A colour centre with 10 nuclei, in a field

An electron spin 1/2 has H = 20 Sᶻ + Σ A S·I (model values, MHz) with 1 × ¹⁴N (I = 1, A = 30), 3 × ¹³C (I = 1/2, A = 4) and 6 × ¹³C (I = 1/2, A = −2). Bound the lowest energy E at M = Sᶻ + Σ Iᶻ = −4, 0 and 3.

Bounds are rounded outwards (lower ones down, upper ones up), and the pieces' minima and the coefficients in Hψ/ψ are rounded down. Gains and percentages come from the printed bounds.

A star of bonds has no sign problem, so by Perron–Frobenius each group's total spin K is maximal in the lowest state, K = (1, 3/2, 3). Give each a piece A S·K + βSᶻ − μm, with m = Sᶻ + Kᶻ. These sum to H − μM if Σβ = 20 + 2μ, and then E ≥ μM + the sum of their minima. Their lower Breit–Rabi levels are −A/4 − μm − ½√(A²(K+½)² + 2Aβm + β²), or AK/2 ± β/2 − μm in the stretched states m = ±(K+½). With μ = 0, β = (18, 2, 0) gives E ≥ −34.375 − 5.583 − 3.000 = −42.958 at every M.

Barta's bound is E ≥ min Hψ/ψ for any ψ > 0, with the off-diagonal elements made negative. View a group as 2K qubits with n up, and take ψ = Π zⁿ. To the diagonal energy, flip-flops add −Σ|A|z(2K − n)/2 with the electron up, and −Σ|A|n/(2z) with it down.

M = −4. The basis state Sᶻ = −1/2, Kᶻ = (1, −3/2, −3) gives E ≤ −(20 + 30×1 − 4×3/2 + 2×3)/2 = −25. With μ = −5 the minima are:
  A = 30, β = 15.8, at m = −1/2: −7.5 − 2.5 − ½√(45² − 474 + 15.8²) ≥ −31.217
  A = 4, β = 4.2, at m = −1: −1 − 5 − ½√(8² − 33.6 + 4.2²) ≥ −9.466
  A = −2, β = −10, at m = −7/2 (stretched): −3 + 5 − 17.5 ≥ −15.500
So E ≥ −31.217 − 9.466 − 15.500 + 20 = −36.183. With z = (1.35, 0.083, 0.0369), Hψ/ψ is at least:
  electron up, Σn = 1: −46.22 + 35.25n₁ + 2.166n₂ − 0.964n₃, least at (0, 0, 1): −47.184
  electron down, Σn = 2: 5 − 26.112n₁ − 26.097n₂ − 26.101n₃, least at (2, 0, 0): −47.224
So E ≥ −47.224 by Barta. Diagonalizing 9 states certifies [−35.3525, −35.3524], with ⟨Kᶻ⟩ ≈ (0.75, −1.46, −2.98).

M = 0. The basis state Sᶻ = −1/2, Kᶻ = (1, 3/2, −2) gives E ≤ −(20 + 30×1 + 4×3/2 + 2×2)/2 = −30. With μ = 0 the minima are:
  A = 30, β = 18, at m = 1/2: −7.5 − ½√(45² + 540 + 18²) ≥ −34.375
  A = 4, β = 2, at m = 1: −1 − ½√(8² + 16 + 2²) ≥ −5.583
  A = −2, β = 0, at m = −7/2 (stretched): −3 + 0 ≥ −3.000
So E ≥ −34.375 − 5.583 − 3.000 = −42.958. With z = (1.3, 1.3, 1.3), Hψ/ψ is at least:
  electron up, Σn = 5: −59.6 + 34.5n₁ + 4.6n₂ + 0.3n₃, least at (0, 0, 5): −58.1
  electron down, Σn = 6: 5 − 26.539n₁ − 3.539n₂ + 0.23n₃, least at (2, 3, 1): −58.465
So E ≥ −58.465 by Barta. Diagonalizing 24 states certifies [−38.8007, −38.8006], with ⟨Kᶻ⟩ ≈ (0.84, 1.48, −1.96).

M = 3. The basis state Sᶻ = −1/2, Kᶻ = (1, 3/2, 1) gives E ≤ −(20 + 30×1 + 4×3/2 − 2×1)/2 = −27. With μ = 0.8 the minima are:
  A = 30, β = 14, at m = 1/2: −7.5 − 0.4 − ½√(45² + 420 + 14²) ≥ −33.596
  A = 4, β = 1, at m = 1: −1 − 0.8 − ½√(8² + 8 + 1²) ≥ −6.073
  A = −2, β = 6.6, at m = 1/2: 0.5 − 0.4 − ½√(7² − 13.2 + 6.6²) ≥ −4.355
So E ≥ −33.596 − 6.073 − 4.355 + 2.4 = −41.624. With z = (1.3, 2.5, 7.9), Hψ/ψ is at least:
  electron up, Σn = 8: −106.4 + 34.5n₁ + 7n₂ + 6.9n₃, least at (0, 2, 6): −51
  electron down, Σn = 9: 5 − 26.539n₁ − 2.8n₂ + 0.873n₃, least at (2, 3, 4): −52.986
So E ≥ −52.986 by Barta. Diagonalizing 15 states certifies [−36.8217, −36.8216], with ⟨Kᶻ⟩ ≈ (0.81, 1.47, 1.05).

Each bound's distance from the upper end of E's enclosure, relative to that end's gain below the basis state. The last two bounds optimize a log ψ that is quadratic in the n's:
M | gain | pieces | Barta | quadratic, lower | quadratic, upper
−4 | 10.3524 | 8.0% | 115% | −35.3525 (<0.01%) | −35.3524 (<0.01%)
0 | 8.8006 | 47% | 223% | −39.34 (6.1%) | −38.7963 (0.049%)
3 | 9.8216 | 49% | 165% | −37.30 (4.9%) | −36.8182 (0.035%)